The Neumann gap of a polyomino of 15 squares

· · · A · ·
· B · C D ·
· E F G H I
J K L · M ·
N · · · O ·

With ∂ψ/∂n = 0 on the boundary of these 15 unit squares, the continuum −∇² has λ₁ = 0. Bound λ₂. Where does the comparison with a graph lose?

Bounds are rounded outwards (lower ones down, upper ones up). Widths come from the printed bounds.

Let m be the mean of ψ on a square. Over adjacent pairs, Σ(m − m′)² ≤ ∫|∇ψ|², and the variance within the squares is at most ∫|∇ψ|²/π². Adding the variances between and within them gives 1/λ₂ ≤ 1/a + 1/π², where a is the gap of the squares' graph Laplacian.

Dropping DH and KL leaves a tree. Join every pair of squares by its path. By Cauchy–Schwarz, 15/a is at most the largest total length of the paths through one link.

link | smaller side | sizes | each side's summed distances to it | total length
FG | BEFJKLN | 7, 8 | 13, 13 | 7×8 + 8×13 + 7×13 = 251
EF | BEJKN | 5, 10 | 7, 22 | 5×10 + 10×7 + 5×22 = 230
GH | HIMO | 4, 11 | 4, 25 | 4×11 + 11×4 + 4×25 = 188
EK | JKN | 3, 12 | 3, 33 | 3×12 + 12×3 + 3×33 = 171
CG | ACD | 3, 12 | 2, 28 | 3×12 + 12×2 + 3×28 = 144
JK | JN | 2, 13 | 1, 45 | 2×13 + 13×1 + 2×45 = 129
HM | MO | 2, 13 | 1, 37 | 2×13 + 13×1 + 2×37 = 113
JN | N | 1, 14 | 0, 58 | 14 + 58 = 72
MO | O | 1, 14 | 0, 50 | 14 + 50 = 64
AC | A | 1, 14 | 0, 41 | 14 + 41 = 55
CD | D | 1, 14 | 0, 41 | 14 + 41 = 55
HI | I | 1, 14 | 0, 39 | 14 + 39 = 53
BE | B | 1, 14 | 0, 38 | 14 + 38 = 52
FL | L | 1, 14 | 0, 33 | 14 + 33 = 47

So a ≥ 15/251 and λ₂ ≥ 0.0594. The full Laplacian has the diagonal (1, 1, 3, 2, 3, 3, 3, 4, 1, 2, 3, 2, 2, 1, 1). With 0.116 taken off it, the pivots are 0.884, 0.884, 1.75, 1.31, 1.75, 2.31, 1.63, 1.86, 0.347, 1.88, 1.54, −0.176, 4.03, 0.436, 0.0081. Only L's is negative, so a > 0.116 and λ₂ ≥ 0.114. From above, try a bilinear ψ with these corner values:

  ·   ·   · −12 −12   ·   ·
  ·  14  15 −11 −11 −12   ·
  ·  14  12  −3 −10 −14 −16
 21  17  12   4 −12 −16 −16
 22  20  13  11 −19 −19   ·
 23  23   ·   · −21 −21   ·

Summed from A to O, ∫|∇ψ|² = (6 + 24 + 244 + 48 + 96 + 916 + 912 + 120 + 16 + 82 + 244 + 282 + 190 + 34 + 24)/6 = 1619/3, ∫ψ² = (4764 + 6816 + 2866 + 4992 + 6852 + 1852 + 1428 + 6144 + 8656 + 14440 + 8770 + 3732 + 9892 + 17440 + 14412)/36 = 28264/9 and ∫ψ = −1. Without its mean, ψ gives λ₂ ≤ 0.172. On triangles of diameter h, Crouzeix–Raviart elements with Liu's correction, and conforming linear ones, give these lower and upper bounds:

h | edges | lower | upper | width/upper | time
1 | 104 | 0.130 | 0.178 | 27% | 9 ms
1/2 | 388 | 0.142 | 0.162 | 12% | 20 ms
1/4 | 1496 | 0.1480 | 0.1555 | 4.8% | 30 ms
1/8 | 5872 | 0.1502 | 0.1532 | 2.0% | 0.2 s (also bounding λ₃ to λ₆)

Test each step on an accurate normalized trial state, of energy 0.1517 (uncertified). Its Σ(m − m′)² is 0.1184, which is 78% of that energy. Its means carry 98.9% of the norm, and their Rayleigh quotient on the graph is 0.120, against a ≈ 0.117. The largest jumps in m are 0.21 at FG, 0.13 at GH, 0.13 at EF and 0.089 at KL.